Gap at charge neutrality of a Dirac cone in a hexagonal superlattice with plane group p31m

In the infinite plane, H = σ·p + U + mσz with p = −i∇ and

U = 0.2 C₁ + 0.1 C₃
m = 0.1 + 0.1 C₂
C₁ = cos x + cos y + cos(x − y)
C₂ = sin(2x − y) − sin(x − 2y) − sin(x + y)
C₃ = cos 2x + cos 2y + cos(2x − 2y)

The coordinates are the phases of the reciprocal basis vectors b₁ and b₂, the second anticlockwise of the first, and energies are in units of ħ|b₁| times the cone's velocity. Reciprocal vectors G = (h, j) have integer entries, and |G|² = h² + hj + j². Number the bands in order as …, −1, 1, …, continuing from the bare cones. Bound Δ = min E₁(k) − max E₋₁(k).

Bounds, including those on ‖W‖ and |k| below, are rounded outwards (lower ones down, upper ones up). Percentages and bounds on Δ come from the printed numbers.

Subdivision bounds the two entries of W = U + mσz: −0.36 ≤ 0.1 + 0.2 C₁ + 0.1 C₂ + 0.1 C₃ ≤ 1.01 and −0.56 ≤ −0.1 + 0.2 C₁ − 0.1 C₂ + 0.1 C₃ ≤ 0.81. So ‖W‖ ≤ 1.01.

H has no lowest level, so a truncated matrix A gives no bound by itself. In the window |E| < 0.55, and for |k| ≤ 0.578, an omitted wave keeps a margin d = |G| − 0.578 − 1.01 − 0.55. If every d is positive, the omitted block of H − E has an inverse between ±1/d, even while W is being switched on. So by the Schur complement, with N states kept, bands −1 and 1 lie between levels N/2 and N/2 + 1 of A − R and the same levels of A + R, where R = Σ W|p⟩⟨p|W/d over the omitted states. A bound counts only if it falls inside the window. Where a coarse search puts the edges:

states | least d | E₋₁ at Γ, in A | certified | E₁ at Γ, in A | certified
14 | (√3 − 0.578) − 1.56 ≈ −0.41 | −0.0852 | no bound | 0.0917 | no bound
38 | (√7 − 0.578) − 1.56 ≈ 0.51 | −0.0786 | [−0.0813, −0.0755] | 0.0927 | [0.0909, 0.0946]
86 | (√13 − 0.578) − 1.56 ≈ 1.47 | −0.07820 | [−0.07825, −0.07816] | 0.09279 | [0.09276, 0.09282]

In A, E₋₁ is too low with 14 or 38 states, and E₁ is too low with 14 or 38 states. The lattice's symmetries, with the spin turned to match and time reversed for each reflection, leave 1/6 of the zone, a quadrilateral with corners Γ = (0, 0), M = (1/2, 0), M′ = (0, 1/2) and K = (1/3, 1/3).

k | bare cones | E₋₁ | E₁
Γ | 0, 0 | [−0.079, −0.078] | [0.092, 0.093]
M | −0.50, 0.50 | [−0.425, −0.423] | [0.461, 0.462]
K | −0.58, 0.58 | [−0.453, −0.451] | [0.472, 0.473]

A is affine in k. On a triangle, the top Ritz value of A + R in the centre's states up to band −1 is convex, and so greatest at a corner. Six triangles give E₋₁ ≤ −0.031:

corners | top Ritz value there
Γ, (0, 1/4), (1/6, 1/6) | −0.031, −0.226, −0.256
Γ, (1/4, 0), (1/6, 1/6) | −0.031, −0.225, −0.256
(0, 1/4), M′, (1/6, 1/6) | −0.233, −0.417, −0.249
(1/6, 1/6), M′, K | −0.261, −0.403, −0.436
(1/6, 1/6), M, K | −0.261, −0.403, −0.436
(1/4, 0), M, (1/6, 1/6) | −0.233, −0.416, −0.249

For E₁, add to A − R a large multiple of the projector on the centre's states up to band −1. By its rank, the least eigenvalue is still at most the level that bounds E₁. That is concave, and so least at a corner. Six triangles give E₁ ≥ 0.045:

corners | least eigenvalue there
Γ, (0, 1/4), (1/6, 1/6) | 0.045, 0.242, 0.274
Γ, (1/4, 0), (1/6, 1/6) | 0.045, 0.242, 0.274
(0, 1/4), M′, (1/6, 1/6) | 0.249, 0.454, 0.267
(1/6, 1/6), M′, K | 0.279, 0.438, 0.454
(1/6, 1/6), M, K | 0.279, 0.439, 0.454
(1/4, 0), M, (1/6, 1/6) | 0.250, 0.454, 0.267

Conversely, E₋₁ ≥ −0.07825 at Γ and E₁ ≤ 0.09282 there too, so Δ ≤ 0.17107. The slack is the distance to that, as a share of its size. Now bisect the worst cell repeatedly, each half keeping its parent's bound if that is better.

triangles | max E₋₁ ≤ | min E₁ ≥ | Δ ≥ | slack | time
6 + 6 | −0.031 | 0.045 | 0.076 | 56% | 0.2 s
24 + 24 | −0.07784 | 0.09244 | 0.17028 | 0.46% | 0.8 s

So 0.17028 ≤ Δ ≤ 0.17107. Discarding the cells whose bounds rule them out puts the maximum within 0.016 of Γ and the minimum within 0.016 of Γ, up to symmetry.